Local energies of the spin-1 XYZ chain with single-ion anisotropy

Each site n ∈ ℤ has a spin Sₙ of length 1 (ħ = 1), and

H = Σₙ [SˣₙSˣₙ₊₁ + 0.25 [SʸₙSʸₙ₊₁ + (Sᶻₙ)²] + 1.5 SᶻₙSᶻₙ₊₁].

Bound the ground-state energy per site, e, by Barta's inequality with Jastrow functions.

Bounds are rounded outwards (lower ones down, upper ones and ⟨H⟩ up), but values after ≈ are rounded to the nearest. Gaps come from the printed bounds.

Turning S₁, S₃, … by π about z leaves no positive off-diagonal element. The ground state is then nonnegative, so for any ψ > 0, e is an average of the local energy Hψ/ψ per site over configurations, and at least its minimum. For spins of length s and z component m, put ψ = φ Π √binomial(2s, s + m). A step from m to m ± 1 then contributes s ∓ m in place of a square root. In patterns, +, 0 and − are m = 1, 0 and −1.

For φ = 1 the local energy is 1 on the repeated pattern +, −1 on 0, −0.875 on +0, −2.5 on +−, −17/12 on +0− and −1.6875 on +0+−, and a search of all patterns finds nothing lower than −2.5.

For φ = Πₙ u^((Sᶻₙ)²), lowering Sᶻₙ and lowering Sᶻₙ₊₁ multiplies φ by u^(−2Sᶻₙ − 2Sᶻₙ₊₁ + 2); lowering Sᶻₙ and raising Sᶻₙ₊₁, by u^(−2Sᶻₙ + 2Sᶻₙ₊₁ + 2) (with the values before the move).

pattern | local energy | at u = 11/8
+ | 1.75 − 0.75u⁻² | 1.3533
0 | −u² | −1.8906
+0 | −0.875 | −0.8750
+− | −1.25 − 1.25u⁻² | −1.9112
+0+− | −1.0625 − 0.625u⁻² | −1.3931

Each piece of the local energy depends on at most two consecutive spins, so a configuration is a path through overlapping words, and the lowest is a cycle. The table shows a few, including the lowest from a search of them all, the pattern +−, so e ≥ −925/484 ≈ −1.9112.

For φ = Πₙ u^((Sᶻₙ)²) v^(SᶻₙSᶻₙ₊₁), lowering Sᶻₙ and lowering Sᶻₙ₊₁ multiplies φ by u^(−2Sᶻₙ − 2Sᶻₙ₊₁ + 2) v^(−Sᶻₙ₋₁ − Sᶻₙ − Sᶻₙ₊₁ − Sᶻₙ₊₂ + 1); lowering Sᶻₙ and raising Sᶻₙ₊₁, by u^(−2Sᶻₙ + 2Sᶻₙ₊₁ + 2) v^(−Sᶻₙ₋₁ + Sᶻₙ − Sᶻₙ₊₁ + Sᶻₙ₊₂ − 1).

pattern | local energy | at u = 15/14, v = 3/5
+ | 1.75 − 0.75u⁻²v⁻³ | −1.2747
0 | −0.625u²v⁻¹ − 0.375u²v | −1.4541
+0 | 0.125 − 0.375v⁻¹ − 0.625v | −0.8750
+− | −1.25 − 1.25u⁻²v³ | −1.4852

With words of four spins, the search finds no cycle below the pattern +−, so e ≥ −1.4852.

For φ = Πₙ u^((Sᶻₙ)²) v^(SᶻₙSᶻₙ₊₁) w^(SᶻₙSᶻₙ₊₂), lowering Sᶻₙ and lowering Sᶻₙ₊₁ multiplies φ by u^(−2Sᶻₙ − 2Sᶻₙ₊₁ + 2) v^(−Sᶻₙ₋₁ − Sᶻₙ − Sᶻₙ₊₁ − Sᶻₙ₊₂ + 1) w^(−Sᶻₙ₋₂ − Sᶻₙ₋₁ − Sᶻₙ₊₂ − Sᶻₙ₊₃); lowering Sᶻₙ and raising Sᶻₙ₊₁, by u^(−2Sᶻₙ + 2Sᶻₙ₊₁ + 2) v^(−Sᶻₙ₋₁ + Sᶻₙ − Sᶻₙ₊₁ + Sᶻₙ₊₂ − 1) w^(−Sᶻₙ₋₂ + Sᶻₙ₋₁ − Sᶻₙ₊₂ + Sᶻₙ₊₃).

pattern | local energy | at u = 21/20, v = 10/17, w = 12/11
+ | 1.75 − 0.75u⁻²v⁻³w⁻⁴ | −0.6098
0 | −0.625u²v⁻¹ − 0.375u²v | −1.414605
+0 | 0.125 − 0.375v⁻¹w⁻² − 0.625vw⁻² | −0.7196
+− | −1.25 − 1.25u⁻²v³w⁻⁴ | −1.4129
++−− | 0.25 − 0.625u⁻²v⁻¹w⁴ − 0.375u⁻²vw⁴ | −1.3983
++0−0 | 0.3 − 0.15(u⁻²v⁻¹w² + vw³) − 0.25(v⁻²w² + v⁻¹w) | −1.4133

With words of six spins, the search finds no cycle below the pattern 0, so e ≥ −1.4147.

A matrix-product state of bond dimension 32 gives e ≤ −1.356. Each row below optimizes one factor for every product of z components of its type and of even degree. The factors printed above were simplified, so a row of the same type can do better. A gap is the distance to −1.356 as a fraction of that bound's depth below the infinite-temperature energy of 1/6.

products | factors | e ≥ | gap | some lowest patterns | ⟨H⟩ in ψ | time
one site | 1 | −1.906 | 36% | 0, +− | −0.738 | 0.01 s
pairs, distance ≤ 1 | 2 | −1.472 | 7.6% | +, 0, +− | −1.165 | 0.01 s
pairs, distance ≤ 2 | 3 | −1.413 | 3.7% | 0, +−, ++−− | −1.188 | 0.01 s
pairs, distance ≤ 3 | 4 | −1.397 | 2.7% | +, +−, ++−− | −1.200 | 0.05 s
pairs, distance ≤ 4 | 5 | −1.393 | 2.4% | +, +−, ++−− | not computed | 0.5 s
degree ≤ 4, distance ≤ 2 | 8 | −1.402 | 3.0% | +, 0, +− | −1.207 | 0.03 s
degree ≤ 4, distance ≤ 3 | 17 | −1.374 | 1.2% | +0, +−, ++0 | −1.248 | 0.2 s

So local energies and that state give −1.374 ≤ e ≤ −1.356. The lower bound comes from the optimized factors of the row “degree ≤ 4, distance ≤ 3”, by a separate certificate that is not printed. For comparison, locally translation-invariant density matrices on four spins give e ≥ −1.387 (0.06 s), a gap of 0.031, which is 1.7 times wider than the 0.018 of local energies.